Sturmian bounds for He₅H¹⁰⁺ as a pentagonal pyramid

Nuclei 1–5 (charge 2) are at height z = 0, 0.85 from the z axis, at azimuths 0°, 72°, …, 288°; nucleus 6 (charge 1) is at (0,0,1). They are held fixed. An electron in ℝ³, at distances r₁, …, r₆ from them, has H = −½Δ − 2/r₁ − … − 2/r₅ − 1/r₆ in atomic units. We enclose its ground energy E.

Bounds are rounded outwards (lower ones down, upper ones up), and the ratios Mv/v up for E's lower bound and down for its upper one. Gaps and percentages of −E come from the printed bounds.

The point group C₅v makes the sites within {1–5} equivalent. The table gives the distances Rᵢⱼ, the potential of the other charges Zⱼ, and ⟨H⟩ (rounded up) in each nucleus's own 1s orbital. Distances, overlaps and matrices are shown rounded, but used unrounded.
site | to 1 | to 2 | to 3 | to 4 | to 5 | to 6 | Σ Zⱼ/Rᵢⱼ | 1s energy
1 | 0 | 0.999 | 1.62 | 1.62 | 0.999 | 1.31 | 7.24 | −8.98
6 | 1.31 | 1.31 | 1.31 | 1.31 | 1.31 | 0 | 7.62 | −6.84
Site 1 gives E ≤ −8.98, and merging all 11 units of charge gives E ≥ −60.5.

In the inner product of −½Δ + k²/2, k/rᵢ = Σₙ Pᵢₙ/n, where Pᵢₙ projects on the n² Sturmians of shell n about site i (hydrogen orbitals, all with exponent k). So H ≥ −k²/2 exactly when K = Σ ZᵢPᵢₙ/n is at most k (Birman–Schwinger). Past shell N, replacing 1/n by 1/(N+1) raises K and gives a lower bound on E, while replacing it by 0 gives an upper bound. As Σₙ Pᵢₙ = 1, either leaves a finite matrix.

For N = 1, K ≤ 5.5 + ½Σ ZᵢPᵢ₁, and that sum's nonzero eigenvalues are those of Mᵢⱼ = S(Rᵢⱼ)Zⱼ, with the overlap S(R) = (1+kR)e^(−kR). For a positive v, the top one lies between the least and greatest (Mv)ᵢ/vᵢ (Collatz–Wielandt). At k = 6.6, S(0.999) = 0.010, S(1.31) = 0.0017 and the rest are under 0.0005. Here are M, with its columns summed over equivalent sites, and a v:
M | 1–5 | 6 | v | Mv/v
1 | 2.043 | 0.002 | 1 | 2.045
6 | 0.017 | 1 | 1 | 1.017
So K ≤ 5.5 + 2.045/2 ≤ 6.6, and E ≥ −21.78.
For the upper bound, K ≥ Σ ZᵢPᵢ₁. At k = 3, S(0.999) = 0.199, S(1.31) = 0.096 and S(1.62) = 0.046. Here are M, with its columns summed over equivalent sites, and a v:
M | 1–5 | 6 | v | Mv/v
1 | 2.981 | 0.096 | 3 | 3.013
6 | 0.963 | 1 | 1 | 3.888
So K reaches 3.013 ≥ 3, and E ≤ −4.5.

More shells, with k tuned, give these bounds in interval arithmetic. Only functions invariant under C₅v are needed, as the ground state is positive.
N | functions | tail 11/(N+1) | lower | upper | gap/(−E) | time
1 | 2 | 11/2 | −21.3 | −4.5 | 158% | 10 ms
2 | 7 | 11/3 | −13.3 | −6.8 | 61% | 10 ms
3 | 16 | 11/4 | −11.3 | −9.0 | 22% | 10 ms
4 | 30 | 11/5 | −10.84 | −10.21 | 5.9% | 10 ms
6 | 78 | 11/7 | −10.72 | −10.58 | 1.3% | 20 ms
8 | 162 | 11/9 | −10.683 | −10.625 | 0.54% | 40 ms
12 | 473 | 11/13 | −10.668 | −10.649 | 0.18% | 0.2 s
16 | 1040 | 11/17 | −10.6641 | −10.6563 | 0.073% | 1.0 s
20 | 1940 | 11/21 | −10.6628 | −10.6584 | 0.041% | 4.2 s
From N = 12 to 20 the gap falls like N^−2.9. The upper bound passes site 1's −8.98 by N = 3. An uncertified Ritz calculation in 339 Gaussians gives −10.6609.

A cut only misprices the weight beyond it. Here, uncertified, are the N = 20 trial state's weights ⟨Pᵢₙ⟩ in percent, the Gaussians' ⟨1/rᵢ⟩ = −∂E/∂Zᵢ, and the same derivative of the N = 2 lower bound.
site | n=1 | 2 | 3 | 4 | 5 | n>5 | ⟨1/rᵢ⟩ | at N=2
1 | 14.1 | 23.2 | 29.1 | 20.9 | 7.5 | 5.2 | 1.19 | 2.15
6 | 3.1 | 16.0 | 37.1 | 32.6 | 6.0 | 5.2 | 0.931 | 1.51
So ⟨−½Δ⟩ ≈ −10.66 + 10×1.19 + 0.931 ≈ 2.2. Cutting only some sites from 12 shells to 2 drops the lower bound from −10.67 to −12.68 for {1–5} (19% of −E) and −10.81 for {6} (1.3%).

Taking one nucleus away, with the others fixed, releases its repulsion less the rise in E:
removed | N | new E | repulsion lost | net energy released
1 | 10 | [−8.823, −8.794] | [14.4780, 14.4781] | [12.609, 12.643]
6 | 16 | [−9.7684, −9.7603] | [7.6193, 7.6194] | [6.716, 6.730]
Losing nucleus 1 provably releases most among these.